Positive operators on three qubits: is AB + BA ≥ 0?

X, Y, Z are Pauli matrices, and a string is a product of them. Show that A and B are nonnegative, and decide whether AB + BA ≥ 0, as it would be for numbers.
  (a) A = 6 + X₃ + 4Z₁Z₃ + 4Y₂Y₃; B = 5 − 2Z₁X₂ − 4Z₂X₃ − Z₂Z₃
  (b) A = 6 + 4X₃ − 4Z₁Z₃ + Y₂Y₃; B = 4 + Z₁X₂ + 3Z₂X₃ + Z₂Z₃
  (c) A = 3 + X₃ + 2Z₁Z₃ + 2Y₂Y₃; B = 5 − Z₁X₂ − 3Z₂X₃ + Z₂Z₃
  (d) A = 6 + X₃ − 4Z₁Z₃ + 4Y₂Y₃; B = 6 + 3Z₁X₂ − Z₂X₃ − 4Z₂Z₃

Bounds are rounded outwards (lower ones down, upper ones up).

(a) A sum Σ aP of mutually anticommuting strings squares to Σ a², so it is at least −√(Σ a²). Splitting the terms into such groups,
  X₃ + 4Z₁Z₃ + 4Y₂Y₃ ≥ −√(1 + 16 + 16) = −√33
and A ≥ 6 − √33 ≥ 0.25. Likewise
  −2Z₁X₂ − 4Z₂X₃ − Z₂Z₃ ≥ −√(4 + 16 + 1) = −√21
and B ≥ 5 − √21 ≥ 0.41. If A and B commuted, that would settle it. But AB − BA = 2iZ₂Y₃ − 16iZ₁Z₂Y₃.

Anticommuting pairs drop out of the symmetric product: AB + BA = 60 − 4Z₁X₂X₃ − 8Z₂ + 10X₃ − 48X₂Z₃ − 8Z₁Z₂ + 40Z₁Z₃ + 8X₂X₃ + 40Y₂Y₃ − 24Z₁X₂ − 48Z₂X₃ − 12Z₂Z₃. The question is whether M = AB + BA = 60 + 2H is nonnegative, where H = −2Z₁X₂X₃ − 4Z₂ + 5X₃ − 24X₂Z₃ − 4Z₁Z₂ + 20Z₁Z₃ + 4X₂X₃ + 20Y₂Y₃ − 12Z₁X₂ − 24Z₂X₃ − 6Z₂Z₃.

Take the state (unnormalized, with Z = 1 on ↑):
  7|↓↑↑⟩ + |↓↑↓⟩ + 7|↓↓↑⟩ − 3|↓↓↓⟩ on sites 1, 2 and 3, with ⟨Z₂⟩ = −2/27, ⟨X₃⟩ = ⟨X₂X₃⟩ = −7/27, ⟨Z₁X₂⟩ = −23/27, ⟨Z₁Z₂⟩ = ⟨Z₂Z₃⟩ = 2/27, ⟨Z₁Z₃⟩ = −22/27, ⟨X₂Z₃⟩ = 26/27, ⟨Y₂Y₃⟩ = ⟨Z₂X₃⟩ = 14/27, ⟨Z₁X₂X₃⟩ = 7/27
This gives ⟨H⟩ = −2·(7/27) − 4·(−2/27) + 5·(−7/27) − 24·(26/27) − 4·(2/27) + 20·(−22/27) + 4·(−7/27) + 20·(14/27) − 12·(−23/27) − 24·(14/27) − 6·(2/27) = −311/9 ≤ −34.5555. Then ⟨M⟩ = 60 + 2·(−311/9) = −82/9 ≤ −9.1111, so the inequality is false. M's least eigenvalue (uncertified) is about −9.143.

(b) Grouping the terms,
  4X₃ − 4Z₁Z₃ + Y₂Y₃ ≥ −√(16 + 16 + 1) = −√33
and A ≥ 6 − √33 ≥ 0.25. Likewise
  Z₁X₂ + 3Z₂X₃ + Z₂Z₃ ≥ −√(1 + 9 + 1) = −√11
and B ≥ 4 − √11 ≥ 0.68. But AB − BA = −8iZ₂Y₃ − 26iZ₁Z₂Y₃.

Now AB + BA = 48 + 8Z₁X₂X₃ + 24Z₂ + 32X₃ − 2X₂Z₃ − 8Z₁Z₂ − 32Z₁Z₃ − 2X₂X₃ + 8Y₂Y₃ + 12Z₁X₂ + 36Z₂X₃ + 12Z₂Z₃. The question is whether M = AB + BA = 48 + 2H is nonnegative, where H = 4Z₁X₂X₃ + 12Z₂ + 16X₃ − X₂Z₃ − 4Z₁Z₂ − 16Z₁Z₃ − X₂X₃ + 4Y₂Y₃ + 6Z₁X₂ + 18Z₂X₃ + 6Z₂Z₃.

Take the state:
  |↑↑↓⟩ − 6|↑↓↑⟩ on sites 1, 2 and 3, with ⟨Z₂⟩ = ⟨Z₁Z₂⟩ = −35/37, ⟨X₃⟩ = ⟨Z₁X₂⟩ = ⟨X₂Z₃⟩ = ⟨Z₂X₃⟩ = 0, ⟨Z₁Z₃⟩ = 35/37, ⟨X₂X₃⟩ = ⟨Y₂Y₃⟩ = ⟨Z₁X₂X₃⟩ = −12/37, ⟨Z₂Z₃⟩ = −1
This gives ⟨H⟩ = 4·(−12/37) + 12·(−35/37) − 4·(−35/37) − 16·(35/37) + 12/37 + 4·(−12/37) + 6·(−1) = −1146/37 ≤ −30.9729. Then ⟨M⟩ = 48 + 2·(−1146/37) = −516/37 ≤ −13.9459, so the inequality is false. M's least eigenvalue is about −14.419.

(c) Grouping the terms,
  X₃ + 2Z₁Z₃ + 2Y₂Y₃ ≥ −√(1 + 4 + 4) = −3
and A ≥ 0. Likewise
  −Z₁X₂ − 3Z₂X₃ + Z₂Z₃ ≥ −√(1 + 9 + 1) = −√11
and B ≥ 5 − √11 ≥ 1.68. But AB − BA = −2iZ₂Y₃ − 8iZ₁Z₂Y₃.

Now AB + BA = 30 − 2Z₁X₂X₃ − 6Z₂ + 10X₃ − 16X₂Z₃ + 4Z₁Z₂ + 20Z₁Z₃ − 4X₂X₃ + 20Y₂Y₃ − 6Z₁X₂ − 18Z₂X₃ + 6Z₂Z₃. The question is whether M = AB + BA = 30 + 2H is nonnegative, where H = −Z₁X₂X₃ − 3Z₂ + 5X₃ − 8X₂Z₃ + 2Z₁Z₂ + 10Z₁Z₃ − 2X₂X₃ + 10Y₂Y₃ − 3Z₁X₂ − 9Z₂X₃ + 3Z₂Z₃.

Take the state:
  |↑↑↑⟩ − 5|↑↑↓⟩ − |↑↓↑⟩ + 5|↑↓↓⟩ on sites 1, 2 and 3, with ⟨Z₂⟩ = ⟨Z₁Z₂⟩ = ⟨Y₂Y₃⟩ = ⟨Z₂X₃⟩ = ⟨Z₂Z₃⟩ = 0, ⟨X₃⟩ = −5/13, ⟨Z₁X₂⟩ = −1, ⟨Z₁Z₃⟩ = −12/13, ⟨X₂X₃⟩ = ⟨Z₁X₂X₃⟩ = 5/13, ⟨X₂Z₃⟩ = 12/13
This gives ⟨H⟩ = −5/13 + 5·(−5/13) − 8·(12/13) + 10·(−12/13) − 2·(5/13) − 3·(−1) = −217/13 ≤ −16.6923. Then ⟨M⟩ = 30 + 2·(−217/13) = −44/13 ≤ −3.3846, so the inequality is false. M's least eigenvalue is about −3.444.

(d) Grouping the terms,
  X₃ − 4Z₁Z₃ + 4Y₂Y₃ ≥ −√(1 + 16 + 16) = −√33
and A ≥ 6 − √33 ≥ 0.25. Likewise
  3Z₁X₂ − Z₂X₃ − 4Z₂Z₃ ≥ −√(9 + 1 + 16) = −√26
and B ≥ 6 − √26 ≥ 0.90. But AB − BA = 8iZ₂Y₃ − 16iZ₁Z₂Y₃.

Now AB + BA = 72 + 6Z₁X₂X₃ − 2Z₂ + 12X₃ − 32X₂Z₃ + 32Z₁Z₂ − 48Z₁Z₃ + 32X₂X₃ + 48Y₂Y₃ + 36Z₁X₂ − 12Z₂X₃ − 48Z₂Z₃. The question is whether M = AB + BA = 72 + 2H is nonnegative, where H = 3Z₁X₂X₃ − Z₂ + 6X₃ − 16X₂Z₃ + 16Z₁Z₂ − 24Z₁Z₃ + 16X₂X₃ + 24Y₂Y₃ + 18Z₁X₂ − 6Z₂X₃ − 24Z₂Z₃.

Take the state:
  3|↓↑↑⟩ − 3|↓↑↓⟩ + 2|↓↓↑⟩ on sites 1, 2 and 3, with ⟨Z₂⟩ = 7/11, ⟨X₃⟩ = ⟨Z₂X₃⟩ = −9/11, ⟨Z₁X₂⟩ = ⟨X₂X₃⟩ = ⟨Y₂Y₃⟩ = −6/11, ⟨Z₁Z₂⟩ = −7/11, ⟨Z₁Z₃⟩ = ⟨Z₂Z₃⟩ = −2/11, ⟨X₂Z₃⟩ = ⟨Z₁X₂X₃⟩ = 6/11
This gives ⟨H⟩ = 3·(6/11) − 7/11 + 6·(−9/11) − 16·(6/11) + 16·(−7/11) − 24·(−2/11) + 16·(−6/11) + 24·(−6/11) + 18·(−6/11) − 6·(−9/11) − 24·(−2/11) = −449/11 ≤ −40.8181. Then ⟨M⟩ = 72 + 2·(−449/11) = −106/11 ≤ −9.6363, so the inequality is false. M's least eigenvalue is about −9.733.